The order of 2 forms of ClHN⁺, by two-sided energy bounds

A. HNCl⁺ lies in the yz plane, with z pointing from N to Cl and H on the +y side. It has N–H = 1.05 Å, N–Cl = 1.57 Å and ∠HNCl = 109°. Its state is the lowest ¹A′ in Cs, from 6a′² 7a′² 8a′² 9a′² 2a″² 10a′².
B. HNCl⁺ lies in the yz plane, with z pointing from N to Cl and H on the +y side. It has N–H = 1.05 Å, N–Cl = 1.55 Å and ∠HNCl = 135°. Its state is the lowest ³A″ in Cs, from 6a′² 7a′² 8a′² 2a″² 9a′² 10a′¹ 3a″¹.

At each geometry Ĥ is the Coulomb Hamiltonian of 12 electrons (12 more are frozen) in 9 orbitals: the highest occupied orbitals of restricted Hartree–Fock in cc-pVTZ, and the virtual combinations that complete the STO-3G space by largest overlap. Its rounded integrals define a finite-basis problem, not the continuum one. Bound the energy differences, in mEh, from k Lanczos steps on each Hartree–Fock (HF) determinant. Bounds are rounded outwards. Widths are taken from the printed bounds; other table entries, intermediate steps and diagnostics use unrounded values.

As exceptions, Ritz differences, bounds on differences and percentages based on them come from bounds that are already rounded.

Count each spectrum from its own HF energy (−514.102 Eh for A), so that the first Lanczos element is a₁ = 0. Later diagonal elements are a_k, and off-diagonal ones b_k. β is the second level rounded down, proved by an untimed Cholesky factorization of the whole matrix with its lowest state lifted. Percentages are the largest uncertified weights of excitations.
form | HF energy | states | second level | β | largest part of b₁² | b₁ | a₂ | b₂
A | 0 | 1316 | 64% 10a′² → 3a″² | 117 | 11% 9a′ 2a″ → 3a″ 11a′ | 388.26 | 1796.29 | 795.31
B | −24.40583 | 1722 | 75% 9a′ → 10a′ | 131 | 6.7% 8a′² → 12a′² | 326.96 | 1849.93 | 719.71

The lowest Ritz value U is an upper bound, and Temple's U − σ²/(β − U) a lower one. Lehmann's, the best from the same moments, is the lowest level after adding the diagonal element that makes β an eigenvalue. Take k = 2. For A, U = 1796.29/2 − √(1796.29²/4 + 388.26²) ≈ −80.33, with the residual σ = 795.31×80.33/√(388.26² + 80.33²) = 161.13, so Temple gives −80.33 − 161.13²/197.33 ≈ −212.0. Lehmann's extra element is 117 + 795.31²/(1796.29 − 117 + 388.26²/117) = 330.1, which gives −193.2. For B, U = 1849.93/2 − √(1849.93²/4 + 326.96²) ≈ −56.09, with the residual σ = 719.71×56.09/√(326.96² + 56.09²) = 121.69, so Temple gives −56.09 − 121.69²/187.09 ≈ −135.3. Lehmann's extra element is 131 + 719.71²/(1849.93 − 131 + 326.96²/131) = 335.3, which gives −125.6.

To enclose the difference between B and A (uncertified, 8.305), start from that of the HF energies, add a bound on the first one's correlation energy, and subtract the opposite bound on the second's. The correlation energies shown use Lehmann's bound:
k | ms | correlation, A | correlation, B | Ritz difference (no bound) | Temple | Lehmann | width/difference
1 | 3 | [−1288.5, 0] | [−816.1, 0] | −24.4 | [−840.6, 1264.1] | [−840.6, 1264.1] | 250
2 | 6 | [−193.2, −80.3] | [−125.6, −56.0] | −0.1 | [−79.5, 131.6] | [−69.8, 112.8] | 22
3 | 9 | [−120.9, −92.0] | [−81.7, −63.0] | 4.59 | [−22.4, 45.6] | [−14.2, 33.5] | 5.7
4 | 12 | [−107.3, −96.2] | [−72.1, −65.6] | 6.19 | [−4.9, 26.4] | [−0.4, 17.3] | 2.1
6 | 18 | [−102.6, −99.6] | [−69.2, −67.3] | 7.89 | [1.7, 17.3] | [5.9, 10.9] | 0.60
8 | 23 | [−101.57, −100.73] | [−68.63, −68.09] | 8.23 | [5.96, 11.04] | [7.69, 9.08] | 0.17
10 | 28 | [−101.23, −101.02] | [−68.47, −68.31] | 8.30 | [7.76, 8.84] | [8.14, 8.52] | 0.046
12 | 33 | [−101.120, −101.075] | [−68.400, −68.362] | 8.31 | [8.214, 8.412] | [8.269, 8.353] | 0.010
16 | 44 | [−101.091, −101.087] | [−68.379, −68.376] | 8.31 | [8.294, 8.314] | [8.302, 8.310] | 0.00096

Against the uncertified −101.09 and −68.38, the printed upper bounds at k = 4 are off by 4.89 and 2.78, which cancel to 2.11 in their difference. In the enclosure they add, along with Lehmann's 6.21 and 3.72, to 17.6 before its own rounding. The first row to prove that B lies above A is k = 6. Hartree–Fock has them the other way round, by 24.4.

form | largest weights (uncertified) | correlation, k = 16 | above A | kJ/mol | CCSD(T), kJ/mol
A | 90% RHF and 2.3% 2a″² → 3a″² | [−101.091, −101.087] | 0 | 0 | 0
B | 94% ROHF | [−68.379, −68.376] | [8.302, 8.310] | [21.79, 21.82] | 12

No other symmetry of the same spin in this space falls below these bounds. The last column, uncertified, correlates the valence electrons in all of cc-pVTZ. It puts B 45% below the middle of its interval, an effect of the small space that the bounds do not cover.